Choosing moments to bound the energy of a C₁₄H₁₄ non-Kekulé diradical with one hexagon in the Hubbard model

The molecule is C₁₄H₁₄, with the SMILES [CH2]C(=C)C=CC=C1C=CC=C([CH2])C1=C. Its 14 carbons, numbered in that order, have one π orbital each, and the 14 bonds are 1–2–3, 4–5–…–12, 13–14, 2–4, 7–13 and 11–13. The Hamiltonian is H = −t Σ hᵢⱼ + U Σ nᵢ↑nᵢ↓, where hᵢⱼ = Σσ (c†ᵢσ cⱼσ + h.c.) hops along a bond. Here t = 1 and U = 3, so energies are in units of t.

E₀ is the lowest energy of this finite lattice model with 14 π electrons. Which of 10 families of constraints raise a lower bound on it most?

Bounds are rounded outwards (lower ones down, upper ones up), and in the table of candidates, shares between 1.5% and 2% are rounded down. Unless stated otherwise, gaps and percentages come from the printed numbers.

The Hückel levels are ±2.295, ±1.909, ±1.512, ±1.284, ±1, ±0.390 and 0 (twice), so 14 free electrons leave an open shell, with two in the two orbitals at 0, at a total of −16.78. With the interaction, the best determinant found, with Sᶻ = 1, gives E₀ ≤ −8.133, and a matrix-product state of bond dimension 200 gives E₀ ≤ −9.277. Their difference, 1.144, serves as the correlation energy.

A ground state makes the matrix ⟨A†B⟩ positive semidefinite for A, B in any list of operators, and has ⟨A†(Σnᵢ − 14)⟩ = 0, so the least ⟨H⟩ under these conditions is a lower bound. The first list has 1, cᵢσ, nᵢ, nᵢ↑nᵢ↓, cᵢ↑cᵢ↓, the spins Sᵢ and their adjoints. Averaging over spin rotations, particle–hole conjugation and the symmetry (1↔3) leaves 371 unknown moments, and the bound is −16.781, which up to rounding is no better than dropping the interaction. No state has the optimal moments found. They make atom 2 empty, single and double with probabilities p₀ = 0.000, p₁ = 1.000 and p₂ = 0.000, for which Cauchy–Schwarz limits √(⟨h₁₂⟩² + ⟨h₂₃⟩² + ⟨h₂₄⟩²) to √(8p₁)(√p₀ + √p₂) = 0.00, yet they have √(1.261² + 1.261² + 0.875²) = 1.99.

At atom 2 the equations of motion are
  [c₂↑, H] = −c₁↑ − c₃↑ − c₄↑ + 3n₂↓c₂↑,
  [n₂↓c₂↑, H] = 3n₂↓c₂↑ − (n₂↓c₁↑ − S⁻₂c₁↓ + c†₁↓c₂↑c₂↓) − (n₂↓c₃↑ − S⁻₂c₃↓ + c†₃↓c₂↑c₂↓) − (n₂↓c₄↑ − S⁻₂c₄↓ + c†₄↓c₂↑c₂↓).
They suggest some of these 10 candidates, each taken together with adjoints, spin-rotated images and i ↔ j:
- Hubbard operators: nᵢ↓cᵢ↑ on the 14 atoms
- spin-flip hops: c†ᵢ↑cⱼ↓ on the 14 bonds
- singlet pairs: cᵢ↑cⱼ↓ − cᵢ↓cⱼ↑ on the 14 bonds
- spin-dressed electrons: Sᶻᵢcⱼ↑ + S⁻ᵢcⱼ↓ on the 14 bonds
- pair-dressed holes: c†ⱼ↓cᵢ↑cᵢ↓ on the 14 bonds
- spin-3/2 operators: S⁺ᵢcⱼ↓ on the 14 bonds
- distant spin dressings: Sᶻᵢcₖ↑ + S⁻ᵢcₖ↓ on the 18 pairs i, k two bonds apart
- two-site density matrices: ρ ⪰ 0 on the 14 bonds
- three-site density matrices: ρ ⪰ 0 on the 18 connected triples
- stationarity conditions: ⟨[H, A†B]⟩ = 0, true of any eigenstate, for A and B of the form cᵢ↑ or nᵢ↓cᵢ↑

Each round tries every candidate left. The table gives the share of the remaining gap that it closes, and the best is kept. A row ends when its family is kept. Nothing tried in round 6 reaches 2%, so we stop there. Figures for sets whose bounds aren't printed use unrounded values.

candidate | round 1 | round 2 | round 3 | round 4 | round 5 | round 6
Hubbard operators | 84%
spin-flip hops | 1% | 0% | 7% | 0.4% | 1% | 1%
singlet pairs | 46% | 0% | 0% | 0% | 4% | 1%
spin-dressed electrons | 0% | 55%
pair-dressed holes | 48% | 7% | 3% | 3%
spin-3/2 operators | 0% | 0% | 19% | 0% | 0% | 0%
distant spin dressings | 0% | 35% | 41%
two-site density matrices | 33% | 0% | 0.1% | 0.1% | 3% | 0%
three-site density matrices | 68% | 19% | 28% | 2% | 15%
stationarity conditions | 0% | 0% | 1% | 0.3% | 3% | 1.9%

round | added | moments | largest block | seconds for the kept set | E₀ ≥ | gap/correlation energy
1 | Hubbard operators | 486 | 26 | 0.1 | −10.473 | 105%
2 | spin-dressed electrons | 915 | 52 | 0.5 | −9.810 | 47%
3 | distant spin dressings | 1883 | 85 | 2.9 | −9.590 | 27%
4 | pair-dressed holes | 2867 | 111 | 7.9 | −9.580 | 26%
5 | three-site density matrices | 3217 | 111 | 14 | −9.535 | 23%

The spin-dressed electrons work together with the Hubbard operators: they raise the bound by under 0.001 in round 1, but by 0.663 in round 2. Once the Hubbard operators are in, the gain from three-site density matrices falls from 5.128 to 0.230. Leaving one family out of the final set multiplies its gap by 2.8 (Hubbard operators), 2.0 (spin-dressed electrons), 1.28 (distant spin dressings), 1.18 (pair-dressed holes) and 1.17 (three-site density matrices).

Here are some uncertified moments of the optima found, beside the symmetry-averaged trial state's. Spin correlations are left out where the energy needn't fix them yet.

moment | round 1 | round 2 | round 5 | trial state
⟨n₁↑n₁↓⟩ | 0.056 | 0.066 | 0.073 | 0.074
⟨n₂↑n₂↓⟩ | 0.146 | 0.142 | 0.151 | 0.152
⟨n₄↑n₄↓⟩ | 0.097 | 0.112 | 0.120 | 0.122
⟨n₅↑n₅↓⟩ | 0.119 | 0.125 | 0.130 | 0.136
⟨n₆↑n₆↓⟩ | 0.103 | 0.118 | 0.123 | 0.127
⟨n₇↑n₇↓⟩ | 0.130 | 0.142 | 0.150 | 0.156
⟨n₈↑n₈↓⟩ | 0.108 | 0.122 | 0.127 | 0.134
⟨h₁₂⟩ | 1.110 | 1.053 | 1.045 | 1.065
⟨h₂₄⟩ | 0.883 | 0.866 | 0.873 | 0.813
⟨h₄₅⟩ | 1.175 | 1.179 | 1.185 | 1.185
⟨h₅₆⟩ | 1.120 | 1.089 | 1.076 | 1.071
⟨h₆₇⟩ | 0.994 | 1.005 | 1.012 | 0.975
⟨h₇₈⟩ | 1.027 | 1.033 | 1.054 | 1.072
⟨h₇,₁₃⟩ | 0.853 | 0.812 | 0.799 | 0.776
⟨S₁·S₂⟩ | – | −0.324 | −0.282 | −0.291
⟨S₂·S₄⟩ | – | −0.245 | −0.184 | −0.157
⟨S₄·S₅⟩ | – | −0.367 | −0.337 | −0.329
⟨S₅·S₆⟩ | – | −0.318 | −0.286 | −0.270
⟨S₆·S₇⟩ | – | −0.281 | −0.247 | −0.218
⟨S₇·S₈⟩ | – | −0.288 | −0.259 | −0.253

With the multipliers checked in interval arithmetic, the families kept give −9.535 ≤ E₀ ≤ −9.277. For other values of U, here is the bracket with the first list and Hubbard operators, and the share of it that one more family closes.

U | 1 | 2 | 4 | 8 | 16
E₀ ≤ | −13.739 | −11.249 | −7.750 | −4.439 | −2.313
E₀ ≥ | −14.138 | −12.091 | −9.174 | −5.935 | −3.327
spin-flip hops | 0% | 0% | 0% | 0% | 0%
singlet pairs | 0% | 0% | 0% | 0% | 0%
spin-dressed electrons | 57% | 57% | 54% | 55% | 58%
pair-dressed holes | 9% | 8% | 7% | 5% | 2%
spin-3/2 operators | 0% | 0% | 0% | 0% | 0%
distant spin dressings | 49% | 41% | 30% | 20% | 10%
two-site density matrices | 0% | 0% | 0% | 0% | 0%
three-site density matrices | 18% | 17% | 22% | 31% | 40%
stationarity conditions | 0% | 0% | 0% | 0% | 0%